Levels of a power-law potential, bounded by its classical partition function

In the continuum in three dimensions, H = −∇² + V(r) (ħ = 1, mass ½), with V(r) = r^(1/3). Bound the lowest level E for ℓ = 0, 1, 2, 4, 5, 7 and 9, from integrals of the Boltzmann factor e^(−tV). Errors, in brackets, are relative to the kinetic energy.

Bounds are rounded outwards (lower ones down, upper ones up). Errors come from the printed numbers, unless stated otherwise.

Dividing out r^ℓ makes each of these levels a ground state in D = 3 + 2ℓ dimensions. There the classical partition function is Z = cJ/t^(D/2), with J = ∫r^(D−1) e^(−tV) dr and c = 2^(1−D)/Γ(D/2). Golden–Thompson gives e^(−tE) ≤ Z for every t (Symanzik's bound). One can instead bound the kinetic energy by the density's entropy (log-Sobolev), and then use Gibbs' variational principle. That raises the bound to E ≥ (D ln(e/2) − ln Z)/t, which is exact for an oscillator. For comparison, Hardy's inequality gives E ≥ min[V + 0.25(D − 2)²/r²]. From above, ψ = e^(−tV/2) has the energy ⟨V⟩ + 0.25t²⟨V′²⟩, where V′ = 1/(3r^(2/3)). Integrals are enclosed in interval arithmetic, and errors are measured from the middle of a validated node count's interval.

For ℓ = 0, D = 3, c = 1/(2√π), J = 3Γ(9)/t⁹ and 1.6156 < E < 1.6157, with a kinetic energy near 0.231.
- Hardy's inequality gives the minimum of V + 0.25/r², at r ≈ 1.2, so E ≥ 1.236 (164%).
- Symanzik, at t = 7.3: J ≈ 0.002055 and ln Z ≈ −10.435, so E ≥ 1.429 (81%).
- Log-Sobolev, at t = 6.7: J ≈ 0.0044460, so tE is at least about 0.9206 + 9.5344, and E ≥ 1.560 (24%). Numerically, Gibbs' step causes 89% of the unrounded error.
- The trial state, at t = 5.1: ⟨V⟩ ≈ 1.7647 and ⟨V′²⟩ ≈ 0.0447434, so E ≤ 2.056 (191%).

The log-Sobolev bound in the other sectors:
ℓ | c | t | J | ln Z | lower
1 | 1/(12√π) | 9.4 | 0.00066162 | −15.9799 | 1.863 (15%)
2 | 1/(120√π) | 12 | 0.00015865 | −22.8058 | 2.079 (12%)
4 | 1/(30240√π) | 16 | 0.00014499 | −34.9774 | 2.397 (7.4%)
5 | 1/(665280√π) | 18 | 0.00017379 | −41.4254 | 2.523 (6.3%)
7 | 1/(518918400√π) | 22 | 0.00031379 | −54.9803 | 2.736 (4.9%)
9 | 1/(670442572800√π) | 25 | 0.0080315 | −66.4261 | 2.914 (4.1%)

The other two lower bounds, the trial state's upper bound, and the true level with its uncertified kinetic energy:
ℓ | Hardy | Symanzik | trial state | E between | ⟨T⟩
1 | 1.692 (78%) | 1.706 (73%) | 2.179 (101%) | 1.9048 and 1.9049 | 0.272
2 | 1.957 (52%) | 1.905 (69%) | 2.320 (68%) | 2.1138 and 2.1139 | 0.302
4 | 2.316 (31%) | 2.195 (66%) | 2.567 (42%) | 2.4225 and 2.4226 | 0.346
5 | 2.452 (26%) | 2.310 (65%) | 2.673 (35%) | 2.5458 and 2.5459 | 0.364
7 | 2.679 (19%) | 2.506 (63%) | 2.860 (27%) | 2.7554 and 2.7555 | 0.394
9 | 2.867 (15%) | 2.669 (63%) | 3.022 (22%) | 2.9313 and 2.9314 | 0.419

Hardy beats Symanzik for ℓ = 2, 4, 5, 7 and 9, but never beats log-Sobolev here.